From DQ towards DQG, one inequality at a time: LiAlH₂ with Al–H1 at 2.8 Å, (4e, 5o)

The model geometry is planar C2v, with these bond lengths in Å: Li–Al 2.65; each Al–H 1.62. Angle: H1–Al–H2 108°. From there Al–H1 is set to 2.8 Å, the pieces moving rigidly. H is the Coulomb Hamiltonian of 4 electrons in the 5 natural orbitals of a ¹A′ CASSCF/cc-pVDZ solution, with 7 inner orbitals (6 a′, 1 a″) kept full. This finite model is defined by its integrals in double precision, and its lower bounds say nothing about the continuum.

Orbitals (Cs labels; main atomic weights; outer means beyond the valence shells):
1 (a′): σ(Al–H2); H2 1s 57%, Al 3p 31%
2 (a′): σ(Al–H1); H1 1s 60%, Al 3p 33%
3 (a′): σ*(Al–H1); Al 3p 44%, H1 1s 39%
4 (a′): σ*(Al–H2); Al 3p 40%, H2 1s 39%
5 (a″): outer

The determinant Φ with occupations |22000⟩ lies at −250.3960 hartree. E is H's lowest singlet eigenvalue, in millihartree (mEh) from there, and −E will be called the correlation energy. Starting from the DQ lower bound, how much does each short violated inequality of type G buy?

Energy bounds are rounded outwards (lower ones down, upper ones up). The gaps and percentages that follow come from the printed numbers.

⟨H⟩ is linear in the one- and two-electron density matrices (the moments), so its minimum under conditions that every state obeys is a lower bound, here certified in interval arithmetic. The minimizing moments are called the optimum. With annihilators a, occupations n = a†a and their total N, ⟨B†B⟩ ≥ 0 for any linear combination B of monomials aa (D), a†a† (Q) or a†a (G). The moments are spin-invariant, and obey the sum rules ⟨X(N − 4)⟩ = ⟨XS_z⟩ = 0 for X = 1 or a†a.

Full CI (30 ¹A′ functions) gives a state Ψ with the leading weights |22000⟩ 0.903, |20200⟩ 0.082, |02020⟩ 0.0086, |02002⟩ 0.0029, |02110⟩ 0.0011, |00220⟩ 0.00081 and occupations 1.972, 1.832, 0.168, 0.021, 0.006. Ψ proves E ≤ −58.259 and is numerically exact, so a lower bound's gap to that is its own slack. DQ gives E ≥ −64.94, a gap of 11% of the correlation energy, and DQG gives E ≥ −58.523 (0.45%, in 0.09 s). Each step below finds a few monomials that expose a violation in the last optimum, imposes the condition on all their combinations (a small block of its matrix), and minimizes again. Progress is given as a share of the way from DQ to DQG. Moments are uncertified, and those of the DQ optimum include the occupations 1.968, 1.843, 0.157, 0.024, 0.008.

Step 1. The optimum violates G on orbitals 1 [σ(Al–H2)], 2 [σ(Al–H1)], 3 [σ*(Al–H1)] and 4 [σ*(Al–H2)]. Take B₁ = a†₃↑a₂↑, B₂ = a†₂↓a₃↓ and B₃ = a†₁↑a₄↑.
rounded mean of | Ψ | DQ
B₁†B₁ = n₂↑(1−n₃↑) = n₂↑ − n₂↑n₃↑ | 0.916 | 0.922
B₂†B₂ = (1−n₂↓)n₃↓ = n₃↓ − n₂↓n₃↓ | 0.084 | 0.078
B₃†B₃ = (1−n₁↑)n₄↑ = n₄↑ − n₁↑n₄↑ | 0.010 | 0.012
B₁†B₂ = a†₂↑a₃↑a†₂↓a₃↓ = a†₂↑a†₂↓a₃↓a₃↑ | −0.276 | −0.281
B₁†B₃ = a†₂↑a₃↑a†₁↑a₄↑ = −a†₁↑a†₂↑a₄↑a₃↑ | 0.000 | −0.099
B₂†B₃ = a†₃↓a₂↓a†₁↑a₄↑ = −a†₁↑a†₃↓a₄↑a₂↓ | 0.000 | −0.005
For B = B₁ + 2B₂ + 2B₃, the last column gives ⟨B†B⟩ = 0.922 + 4×0.078 + 4×0.012 − 4×0.281 − 4×0.099 − 8×0.005 = −0.278, against 0.188 in Ψ. Then E ≥ −61.97, up by 2.97, and 46% of the way.

Step 2. The optimum violates G on orbital 1 [σ(Al–H2)]. For B = a†₁↑a₁↓, B†B = (1−n₁↑)n₁↓ = n₁↓ − n₁↑n₁↓ has the rounded mean 0.000 in Ψ, but −0.004 in that optimum. Then E ≥ −61.10, up by 0.87, and 60% of the way.

Step 3. The optimum violates G on orbitals 1 [σ(Al–H2)] and 2 [σ(Al–H1)]. Take B₁ = a†₁↑a₁↓ and B₂ = a†₂↑a₂↓.
rounded mean of | Ψ | after step 2
B₁†B₁ = (1−n₁↑)n₁↓ = n₁↓ − n₁↑n₁↓ | 0.000 | 0.000
B₂†B₂ = (1−n₂↑)n₂↓ = n₂↓ − n₂↑n₂↓ | 0.000 | 0.000
B₁†B₂ = a†₁↓a₁↑a†₂↑a₂↓ = a†₁↓a†₂↑a₂↓a₁↑ | 0.000 | −0.004
In the last column B₁ has a mean square of about zero, which by Cauchy–Schwarz leaves no room for such a cross term. For B = B₁ + B₂, ⟨B†B⟩ = 0.000 + 0.000 − 2×0.004 = −0.008, against 0.000 in Ψ. Then E ≥ −60.99, up by 0.11, and 62% of the way.

Step 4. The optimum violates G on orbitals 1 [σ(Al–H2)], 3 [σ*(Al–H1)] and 4 [σ*(Al–H2)]. Take B₁ = a†₁↑a₄↓ and B₂ = a†₃↑a₃↓.
rounded mean of | Ψ | after step 3
B₁†B₁ = (1−n₁↑)n₄↓ = n₄↓ − n₁↑n₄↓ | 0.010 | 0.012
B₂†B₂ = (1−n₃↑)n₃↓ = n₃↓ − n₃↑n₃↓ | 0.001 | −0.001
B₁†B₂ = a†₄↓a₁↑a†₃↑a₃↓ = −a†₃↑a†₄↓a₃↓a₁↑ | 0.000 | 0.012
The last column's −0.001 for B₂ is already impossible, and the cross term makes it worse. For B = B₁ − B₂, ⟨B†B⟩ = 0.012 − 0.001 − 2×0.012 = −0.013, against 0.011 in Ψ. Then E ≥ −60.88, up by 0.11, and 63% of the way.

Step 5. The optimum violates G on orbital 5 [outer]. For B = a†₅↑a₅↓, B†B = (1−n₅↑)n₅↓ = n₅↓ − n₅↑n₅↓ has the rounded mean 0.0000 in Ψ, but −0.0015 in that optimum. Then E ≥ −60.43, up by 0.45, and 70% of the way.

Step 6. The optimum violates G on orbitals 1 [σ(Al–H2)], 2 [σ(Al–H1)], 3 [σ*(Al–H1)] and 4 [σ*(Al–H2)]. Take B₁ = a†₄↓a₁↓, B₂ = a†₃↓a₂↓ and B₃ = a†₁↑a₄↑.
rounded mean of | Ψ | after step 5
B₁†B₁ = n₁↓(1−n₄↓) = n₁↓ − n₁↓n₄↓ | 0.9858 | 0.9842
B₂†B₂ = n₂↓(1−n₃↓) = n₂↓ − n₂↓n₃↓ | 0.9155 | 0.9158
B₃†B₃ = (1−n₁↑)n₄↑ = n₄↑ − n₁↑n₄↑ | 0.0101 | 0.0112
B₁†B₂ = a†₁↓a₄↓a†₃↓a₂↓ = −a†₁↓a†₃↓a₄↓a₂↓ | 0.0011 | 0.0120
B₁†B₃ = a†₁↓a₄↓a†₁↑a₄↑ = a†₁↑a†₁↓a₄↓a₄↑ | −0.0962 | −0.1015
B₂†B₃ = a†₂↓a₃↓a†₁↑a₄↑ = −a†₁↑a†₂↓a₄↑a₃↓ | −0.0024 | −0.0569
For B = B₁ + B₂ + 11B₃, the last column gives ⟨B†B⟩ = 0.9842 + 0.9158 + 121×0.0112 + 2×0.0120 − 22×0.1015 − 22×0.0569 = −0.2056, against 0.9564 in Ψ. Then E ≥ −60.20, up by 0.23, and 74% of the way.

Step 7. The optimum violates G on orbitals 1 [σ(Al–H2)], 2 [σ(Al–H1)], 3 [σ*(Al–H1)] and 4 [σ*(Al–H2)]. Take B₁ = a†₃↓a₂↓, B₂ = a†₂↑a₃↑ and B₃ = a†₁↑a₄↑.
rounded mean of | Ψ | after step 6
B₁†B₁ = n₂↓(1−n₃↓) = n₂↓ − n₂↓n₃↓ | 0.916 | 0.915
B₂†B₂ = (1−n₂↑)n₃↑ = n₃↑ − n₂↑n₃↑ | 0.084 | 0.084
B₃†B₃ = (1−n₁↑)n₄↑ = n₄↑ − n₁↑n₄↑ | 0.010 | 0.011
B₁†B₂ = a†₂↓a₃↓a†₂↑a₃↑ = a†₂↑a†₂↓a₃↓a₃↑ | −0.276 | −0.277
B₁†B₃ = a†₂↓a₃↓a†₁↑a₄↑ = −a†₁↑a†₂↓a₄↑a₃↓ | −0.002 | −0.037
B₂†B₃ = a†₃↑a₂↑a†₁↑a₄↑ = −a†₁↑a†₃↑a₄↑a₂↑ | 0.001 | 0.000
For B = B₁ + 3B₂ + 2B₃, the last column gives ⟨B†B⟩ = 0.915 + 9×0.084 + 4×0.011 − 6×0.277 − 4×0.037 + 12×0.000 = −0.095, against 0.060 in Ψ. Then E ≥ −60.18, up by 0.02, and 74% of the way.

Step 8. The optimum violates G on orbitals 1 [σ(Al–H2)], 2 [σ(Al–H1)] and 3 [σ*(Al–H1)]. Take B₁ = a†₃↑a₂↓, B₂ = a†₂↑a₃↓ and B₃ = a†₁↑a₁↓.
rounded mean of | Ψ | after step 7
B₁†B₁ = n₂↓(1−n₃↑) = n₂↓ − n₂↓n₃↑ | 0.9155 | 0.9150
B₂†B₂ = (1−n₂↑)n₃↓ = n₃↓ − n₂↑n₃↓ | 0.0836 | 0.0836
B₃†B₃ = (1−n₁↑)n₁↓ = n₁↓ − n₁↑n₁↓ | 0.0002 | 0.0000
B₁†B₂ = a†₂↓a₃↑a†₂↑a₃↓ = −a†₂↑a†₂↓a₃↓a₃↑ | 0.2763 | 0.2765
B₁†B₃ = a†₂↓a₃↑a†₁↑a₁↓ = a†₁↑a†₂↓a₃↑a₁↓ | −0.0001 | −0.0028
B₂†B₃ = a†₃↓a₂↑a†₁↑a₁↓ = a†₁↑a†₃↓a₂↑a₁↓ | −0.0001 | −0.0028
For B = B₁ − 3B₂ − 3B₃, the last column gives ⟨B†B⟩ = 0.9150 + 9×0.0836 + 9×0.0000 − 6×0.2765 + 6×0.0028 − 18×0.0028 = −0.0252, against 0.0107 in Ψ. Then E ≥ −60.15, up by 0.03, and 75% of the way.

Step 9. The optimum violates G on orbitals 1 [σ(Al–H2)] and 2 [σ(Al–H1)]. Take B₁ = a†₁↑a₂↓ and B₂ = a†₂↑a₂↓.
rounded mean of | Ψ | after step 8
B₁†B₁ = (1−n₁↑)n₂↓ = n₂↓ − n₁↑n₂↓ | 0.0127 | 0.0042
B₂†B₂ = (1−n₂↑)n₂↓ = n₂↓ − n₂↑n₂↓ | 0.0002 | 0.0000
B₁†B₂ = −n₂↓a†₂↑a₁↑ | −0.0011 | −0.0018
In the last column B₂ has a mean square of about zero, which by Cauchy–Schwarz leaves no room for such a cross term. For B = B₁ + 2B₂, ⟨B†B⟩ = 0.0042 + 4×0.0000 − 4×0.0018 = −0.0030, against 0.0091 in Ψ. Then E ≥ −60.13, up by 0.02, and 75% of the way.

Step 10. The optimum violates G on orbitals 2 [σ(Al–H1)], 3 [σ*(Al–H1)] and 5 [outer]. Take B₁ = a†₃↑a₂↓, B₂ = a†₂↑a₃↓ and B₃ = a†₅↑a₅↓.
rounded mean of | Ψ | after step 9
B₁†B₁ = n₂↓(1−n₃↑) = n₂↓ − n₂↓n₃↑ | 0.9155 | 0.9152
B₂†B₂ = (1−n₂↑)n₃↓ = n₃↓ − n₂↑n₃↓ | 0.0836 | 0.0838
B₃†B₃ = (1−n₅↑)n₅↓ = n₅↓ − n₅↑n₅↓ | 0.0000 | 0.0000
B₁†B₂ = a†₂↓a₃↑a†₂↑a₃↓ = −a†₂↑a†₂↓a₃↓a₃↑ | 0.2763 | 0.2766
B₁†B₃ = a†₂↓a₃↑a†₅↑a₅↓ = a†₂↓a†₅↑a₅↓a₃↑ | 0.0000 | −0.0017
B₂†B₃ = a†₃↓a₂↑a†₅↑a₅↓ = a†₃↓a†₅↑a₅↓a₂↑ | 0.0000 | −0.0017
For B = 2B₁ − 7B₂ − 8B₃, the last column gives ⟨B†B⟩ = 4×0.9152 + 49×0.0838 + 64×0.0000 − 28×0.2766 + 32×0.0017 − 112×0.0017 = −0.1138, against 0.0220 in Ψ. Then E ≥ −60.12, up by 0.01, and 75% of the way.

Some later steps, taken in the same way:
step | type | the block's lowest eigenvalue | E ≥ | of the way | gap over −E
15 | G | −0.00028 | −59.98 | 77% | 3.0%
20 | G | −0.00016 | −59.90 | 79% | 2.8%
28 | G | −0.000003 | −59.89 | 79% | 2.8%

At step 10, withdrawing the block of step 1, 2, 3, 4, 5, 6, 7, 8, 9 or 10 would cost 0.24, under 0.01, 0.01, 0.09, under 0.01, 0.22, 0.04, 0.03, 0.02 or 0.01 mEh. After step 28 the search finds nothing more to add. After step 28, the whole matrix still has an eigenvalue of −0.018 in G.